A donor with 21 nuclei, in a field

An electron spin 1/2 has H = 80 Sᶻ + Σ A S·I (model values, MHz) with 1 × ²⁰⁹Bi (I = 9/2, A = 10), 4 × ²⁹Si (I = 1/2, A = 6), 4 × ²⁹Si (I = 1/2, A = 5) and 12 × ²⁹Si (I = 1/2, A = 3). Bound the lowest energy E at M = Sᶻ + Σ Iᶻ = −11, 0 and 11.

Bounds are rounded outwards (lower ones down, upper ones up), and the pieces' minima and the coefficients in Hψ/ψ are rounded down. Gains and percentages come from the printed bounds.

A star of bonds has no sign problem, so by Perron–Frobenius each group's total spin K is maximal in the lowest state, K = (9/2, 2, 2, 6). Give each a piece A S·K + βSᶻ − μm, with m = Sᶻ + Kᶻ. These sum to H − μM if Σβ = 80 + 3μ, and then E ≥ μM + the sum of their minima. Their lower Breit–Rabi levels are −A/4 − μm − ½√(A²(K+½)² + 2Aβm + β²), or AK/2 ± β/2 − μm in the stretched states m = ±(K+½). With μ = 0, β = (34, 20, 17, 9) gives E ≥ −42.425 − 17.193 − 14.482 − 14.519 = −88.619 at every M.

Barta's bound is E ≥ min Hψ/ψ for any ψ > 0, with the off-diagonal elements made negative. View a group as 2K qubits with n up, and take ψ = Π zⁿ. To the diagonal energy, flip-flops add −Σ|A|z(2K − n)/2 with the electron up, and −Σ|A|n/(2z) with it down.

M = −11. The basis state Sᶻ = −1/2, Kᶻ = (−1/2, −2, −2, −6) gives E ≤ −(80 − 10×1/2 − 6×2 − 5×2 − 3×6)/2 = −17.5. With μ = −4 the minima are:
  A = 10, β = 33, at m = −3: −2.5 − 12 − ½√(50² − 1980 + 33²) ≥ −34.557
  A = 6, β = 10, at m = −3/2: −1.5 − 6 − ½√(15² − 180 + 10²) ≥ −13.521
  A = 5, β = 8, at m = −3/2: −1.25 − 6 − ½√(12.5² − 120 + 8²) ≥ −12.257
  A = 3, β = 17, at m = −11/2: −0.75 − 22 − ½√(19.5² − 561 + 17²) ≥ −27.953
So E ≥ −34.557 − 13.521 − 12.257 − 27.953 + 44 = −44.288. With z = (0.791, 0.36, 0.283, 0.153), Hψ/ψ is at least:
  electron up, Σn = 3: −47.999 + 8.955n₁ + 4.08n₂ + 3.207n₃ + 1.729n₄, least at (0, 0, 0, 3): −42.812
  electron down, Σn = 4: 2.5 − 11.322n₁ − 11.334n₂ − 11.334n₃ − 11.304n₄, least at (0, 4, 0, 0): −42.836
So E ≥ −42.836 by Barta. Diagonalizing 55 states certifies [−36.3802, −36.3801], with ⟨Kᶻ⟩ ≈ (−1.95, −1.53, −1.68, −5.67).

M = 0. The basis state Sᶻ = −1/2, Kᶻ = (9/2, 2, 0, −6) gives E ≤ −(80 + 10×9/2 + 6×2 − 3×6)/2 = −59.5. With μ = −1.8 the minima are:
  A = 10, β = 23, at m = 2: −2.5 + 3.6 − ½√(50² + 920 + 23²) ≥ −30.321
  A = 6, β = 12, at m = 1/2: −1.5 + 0.9 − ½√(15² + 72 + 12²) ≥ −11.100
  A = 5, β = 13, at m = 1/2: −1.25 + 0.9 − ½√(12.5² + 65 + 13²) ≥ −10.228
  A = 3, β = 26.6, at m = −7/2: −0.75 − 6.3 − ½√(19.5² − 558.6 + 26.6²) ≥ −18.553
So E ≥ −30.321 − 11.100 − 10.228 − 18.553 = −70.202. With z = (1.8, 1.8, 1.8, 1), Hψ/ψ is at least:
  electron up, Σn = 14: −141.1 + 14n₁ + 8.4n₂ + 7n₃ + 3n₄, least at (0, 0, 2, 12): −91.1
  electron down, Σn = 15: 2.5 − 7.778n₁ − 4.667n₂ − 3.889n₃ − 3n₄, least at (9, 4, 2, 0): −93.948
So E ≥ −93.948 by Barta. Diagonalizing 472 states certifies [−65.286, −65.285], with ⟨Kᶻ⟩ ≈ (2.96, 0.77, 0.35, −3.68).

M = 11. The basis state Sᶻ = −1/2, Kᶻ = (9/2, 2, 2, 3) gives E ≤ −(80 + 10×9/2 + 6×2 + 5×2 + 3×3)/2 = −78. With μ = −1 the minima are:
  A = 10, β = 22, at m = 4: −2.5 + 4 − ½√(50² + 1760 + 22²) ≥ −32.939
  A = 6, β = 16, at m = 3/2: −1.5 + 1.5 − ½√(15² + 288 + 16²) ≥ −13.866
  A = 5, β = 13, at m = 3/2: −1.25 + 1.5 − ½√(12.5² + 195 + 13²) ≥ −11.155
  A = 3, β = 26, at m = 5/2: −0.75 + 2.5 − ½√(19.5² + 390 + 26²) ≥ −17.265
So E ≥ −32.939 − 13.866 − 11.155 − 17.265 − 11 = −86.225. With z = (7.431, 13.05, 15.86, 27.1), Hψ/ψ is at least:
  electron up, Σn = 25: −1139.895 + 42.155n₁ + 42.15n₂ + 42.15n₃ + 42.15n₄, least at (5, 4, 4, 12): −86.12
  electron down, Σn = 26: 2.5 − 5.673n₁ − 3.23n₂ − 2.658n₃ − 1.556n₄, least at (9, 4, 4, 9): −86.113
So E ≥ −86.12 by Barta. Diagonalizing 55 states certifies [−81.021, −81.020], with ⟨Kᶻ⟩ ≈ (4.28, 1.86, 1.81, 3.52).

Each bound's distance from the upper end of E's enclosure, relative to that end's gain below the basis state. The last two bounds optimize a log ψ that is quadratic in the n's:
M | gain | pieces | Barta | quadratic, lower | quadratic, upper
−11 | 18.8801 | 42% | 34% | −36.408 (0.15%) | −36.3801 (<0.01%)
0 | 5.785 | 85% | 495% | −66.60 (23%) | −65.264 (0.36%)
11 | 3.02 | 172% | 169% | −81.63 (20%) | −80.999 (0.70%)